Weighted Anderson clusters for the spin-(½, 3/2, 3/2) Heisenberg distorted diamond chain

Each cell n ∈ ℤ has spins aₙ, bₙ and cₙ of lengths ½, 3/2 and 3/2 (ħ = 1), and

H = Σₙ [aₙ·bₙ + cₙ·aₙ₊₁ + 2 bₙ·cₙ + 1.5 (aₙ·cₙ + bₙ·aₙ₊₁)].

Bound the ground-state energy per cell, e, by sharing each coupling among its copies in a finite cluster, equally and then optimally.

Gaps come from the printed, rounded bounds.

If the translates of K add up to H, then e is at least K's lowest level. All bounds are verified and rounded outwards. On the consecutive sites a₁, b₁, c₁, a₂ (written a₁…a₂), equal shares give

K = a₁·b₁ + c₁·a₂ + 2 b₁·c₁ + (3/2) (a₁·c₁ + b₁·a₂).

For total spin 0, with a₁ + b₁ of length 1 or 2, the matrix is [[−55/8, −√15/8], [−√15/8, −69/8]]. The sectors of K begin at −8.75 for total spin 0 (2 multiplets), −7.660 for 1 (4), −4.358 for 2 (4), 0.947 for 3 (3) and 8.25 for 4 (1). So e ≥ −8.75.

On a₁…b₂, equal shares give

K = (1/2) (a₁·b₁ + a₂·b₂) + c₁·a₂ + 2 b₁·c₁ + (3/2) (a₁·c₁ + b₁·a₂).

The lowest sectors of K begin at −8.517 for total spin ½ (8 multiplets), −9.269 for 3/2 (13), −7.581 for 5/2 (12) and −4.270 for 7/2 (8). So e ≥ −9.269.

The lowest multiplet has ⟨a₁·b₁⟩ = 0.71 and ⟨a₂·b₂⟩ = −0.71. To first order, moving part of a positive coupling to a copy with a higher mean raises the level. Optimizing and rounding gives

K = 1.5 a₁·b₁ − 0.5 a₂·b₂ + c₁·a₂ + 2 b₁·c₁ + 1.5 a₁·c₁ + 1.5 b₁·a₂.

The lowest sectors of K begin at −7.235 for total spin ½, −8.599 for 3/2, −8.045 for 5/2 and −4.580 for 7/2. So e ≥ −8.599.

Matrix-product states of bond dimension χ give e ≤ −6.972 (χ = 2), −8.072 (χ = 4), −8.231 (χ = 8), −8.257 (χ = 16) and −8.259 (χ = 32 to 48). For 7 of the 12 clusters tried, picked by their results, the table has the lower bound with equal shares, that level's total spin, and the bound with optimized shares. A gap is the distance to −8.259 as a fraction of |e| ≈ 8.259.

cluster | spins | states | equal shares | total spin | gap | optimized | gap | time
a₁…a₂ | 4 | 64 | −8.75 | 0 | 5.9% | −8.75 | 5.9% | 0.02 s
a₁…b₂ | 5 | 256 | −9.269 | 3/2 | 12% | −8.599 | 4.1% | 0.04 s
c₁…a₃ | 5 | 256 | −9.269 | 3/2 | 12% | −8.599 | 4.1% | 0.04 s
b₁…c₂ | 5 | 512 | −8.355 | ½ | 1.2% | −8.355 | 1.2% | 0.02 s
a₁…c₂ | 6 | 1024 | −8.814 | 0 | 6.7% | −8.355 | 1.2% | 0.07 s
a₁…a₃ | 7 | 2048 | −8.407 | ½ | 1.8% | −8.317 | 0.70% | 0.1 s
b₁…c₃ | 8 | 16384 | −8.480 | 0 | 2.7% | −8.312 | 0.64% | 1 s

So −8.312 ≤ e ≤ −8.259. The lower bound comes from the row b₁…c₃, whose shares are listed below. The cluster a₁…b₂, which cuts c₀·a₁, b₀·a₁ on the left and b₂·c₂, a₂·c₂, b₂·a₃ on the right, leaves an optimized gap of 0.340, which is 3.5 times the 0.096 of b₁…c₂, which cuts a₁·b₁, a₁·c₁ on the left and c₂·a₃, b₂·a₃ on the right. On a₁…a₃ optimizing gains 0.090. With the rest kept equal, reweighting aₙ·bₙ and cₙ·aₙ₊₁ alone recovers 93% of the unrounded gain; bₙ·cₙ alone, under 0.1%; aₙ·cₙ and bₙ·aₙ₊₁ alone, 98% (separate gains need not add up).

On b₁…c₃, the rounded shares below, listed from left to right, prove e ≥ −8.312. At the optimum, some state of the lowest level gives all copies of a term one mean. The means are uncertified.

term | copies' means at equal shares | new shares | common mean at the optimum | trial state
aₙ·bₙ | 0.45, 0.43 | 0.6, 0.4 | 0.553 | 0.518
cₙ·aₙ₊₁ | 0.43, 0.45 | 0.4, 0.6 | 0.553 | 0.518
bₙ·cₙ | −3.69, −3.03, −3.69 | 0.31, 1.38, 0.31 | −3.430 | −3.409
aₙ·cₙ | −1.12, −0.50 | 0.91, 0.59 | −0.853 | −0.826
bₙ·aₙ₊₁ | −0.50, −1.12 | 0.59, 0.91 | −0.853 | −0.826

Periodic rings have the uncertified energies per cell −8.3546 for 2 cells (below [−8.312, −8.259]) and −8.1784 for 3 (above).

With coupling J on aₙ·cₙ and bₙ·aₙ₊₁, the cluster a₁…b₂ has these rounded best shares. The upper bounds use χ ≤ 16.

J | equal-share bound | shares of aₙ·bₙ | e ≥ | e ≤
0.375 | −8.331 | 0.75, 0.25 | −8.258 | −8.146
0.75 | −8.222 | 0.9, 0.1 | −7.797 | −7.737
2.25 | −11.046 | 2, −1 | −10.338 | −9.547
3 | −12.889 | 2.25, −1.25 | −12.107 | −10.897